Proving the ground-state spin of a dimer of σ-, π- and δ-bonded ions with five electrons as Hund's coupling varies

The cluster has eight orbitals and five electrons, with model parameters in eV:
- ion A: orbitals σ, π, π′ and δ at ε = 0; U = 2.5, J = 0.5
- ion B: orbitals σ, π, π′ and δ at ε = −1; U = 2.5, J = 0.5
Each atom has Σ εᵢnᵢ + U Σ nᵢ↑nᵢ↓, plus Kanamori's (U − 5J/2)nᵢnⱼ − 2J Sᵢ·Sⱼ + J(c†ᵢ↑c†ᵢ↓cⱼ↓cⱼ↑ + h.c.) for each pair of its orbitals. The hopping −t Σσ (c†ᵢσ cⱼσ + h.c.) has t = 1.2 for A(σ)–B(σ); t = 0.6 for A(π)–B(π) and A(π′)–B(π′); t = 0.15 for A(δ)–B(δ).

Let H(λ) be this Hamiltonian with J multiplied by λ. E(S) is the finite model's lowest energy with five electrons and total spin S. Which spin is lowest at each point of 0.4 ≤ λ ≤ 1.2?

Lower bounds are rounded down, intervals where the spin is proved are rounded inwards, and those that contain a crossing outwards. Percentages come from the printed intervals.

Values on a grid prove nothing in between, but each E is a minimum of functions linear in λ, and so is concave. It therefore lies above the chord through any two lower bounds, between their points, and below the straight line ⟨H(λ)⟩ of any one trial state, whose slope is that state's energy of the J terms per unit λ. The lower bounds below come from verified Cholesky factorizations (the numbers of multiplets are 1008 for S = 1/2, 504 for S = 3/2 and 56 for S = 5/2; 1.8 s in all), and the lines from the lowest state at each point, rounded upwards.

λ | E(1/2) ≥ | line above E(1/2) | E(3/2) ≥ | line above E(3/2) | E(5/2) ≥ | line above E(5/2)
0.4 | 2.3632 | 4.2717 − 4.771λ | 2.4728 | 4.5792 − 5.2657λ | 3.0320 | 5.5189 − 6.2171λ
0.6 | 1.3846 | 4.391 − 5.0104λ | 1.4036 | 4.6615 − 5.4297λ | 1.7828 | 5.55 − 6.2784λ
0.65 | 1.1327 | 4.4259 − 5.0663λ | 1.1310 | 4.6898 − 5.4749λ | 1.4684 | 5.5619 − 6.2975λ
0.8 | 0.3608 | 4.5394 − 5.2231λ | 0.2987 | 4.8004 − 5.6269λ | 0.5188 | 5.6123 − 6.3667λ
1.15 | −1.5216 | 4.8222 − 5.5162λ | −1.7567 | 5.358 − 6.1866λ | −1.7508 | 5.876 − 6.6318λ
1.2 | −1.7983 | 4.862 − 5.5501λ | −2.0690 | 5.5019 − 6.309λ | −2.0837 | 5.9399 − 6.6862λ

The lines above E(3/2) from λ = 0.8 and 1.15 meet at λ ≈ 0.99625, at a height of −0.8054. The nearest rival chord, under E(5/2), is at −0.7538 there and clears both ends too, so S = 3/2 on that whole interval. Between λ = 0.6 and 0.65, the chord under E(3/2) minus the line 4.391 − 5.0104λ above E(1/2) goes from 0.01884 to −0.00324, which gives S = 1/2 from 0.6 up to 0.642. Between λ = 1.15 and 1.2, the chord under E(5/2) minus the line 5.358 − 6.1866λ above E(3/2) goes from 0.00579 to −0.01778, which gives S = 3/2 from 1.15 up to 1.1622. Between λ = 1.2 and 1.15, the chord under E(3/2) minus the line 5.9399 − 6.6862λ above E(5/2) goes from 0.01454 to −0.00747, which gives S = 5/2 from 1.2 down to 1.167. The points were chosen one at a time, each near the middle of a long stretch that was still open. Using every interval's chords and the lines from its two ends, they decide this much:

point added | proved | share of the range left open
0.4 and 1.2 | S = 1/2 on (0.4, 0.52); S = 3/2 on (0.956, 1.027); S = 5/2 on (1.186, 1.2) | 74%
0.8 | S = 1/2 on (0.4, 0.564); S = 3/2 on (0.701, 1.124); S = 5/2 on (1.182, 1.2) | 24%
0.6 | S = 1/2 on (0.4, 0.636); S = 3/2 on (0.662, 1.124); S = 5/2 on (1.182, 1.2) | 11%
1.15 | S = 1/2 on (0.4, 0.636); S = 3/2 on (0.662, 1.162); S = 5/2 on (1.166, 1.2) | 3.8%
0.65 | S = 1/2 on (0.4, 0.6453); S = 3/2 on (0.6464, 1.1622); S = 5/2 on (1.1659, 1.2) | 0.60%

The doublet and the quartet cross somewhere in 0.6453 ≤ λ ≤ 0.6464. At λ = 0.65 their lines' slopes are −5.0663 and −5.4749, so raising λ favours the quartet. The quartet and the sextet cross somewhere in 1.1622 ≤ λ ≤ 1.1659. At λ = 1.15 their lines' slopes are −6.1866 and −6.6318, so raising λ favours the sextet.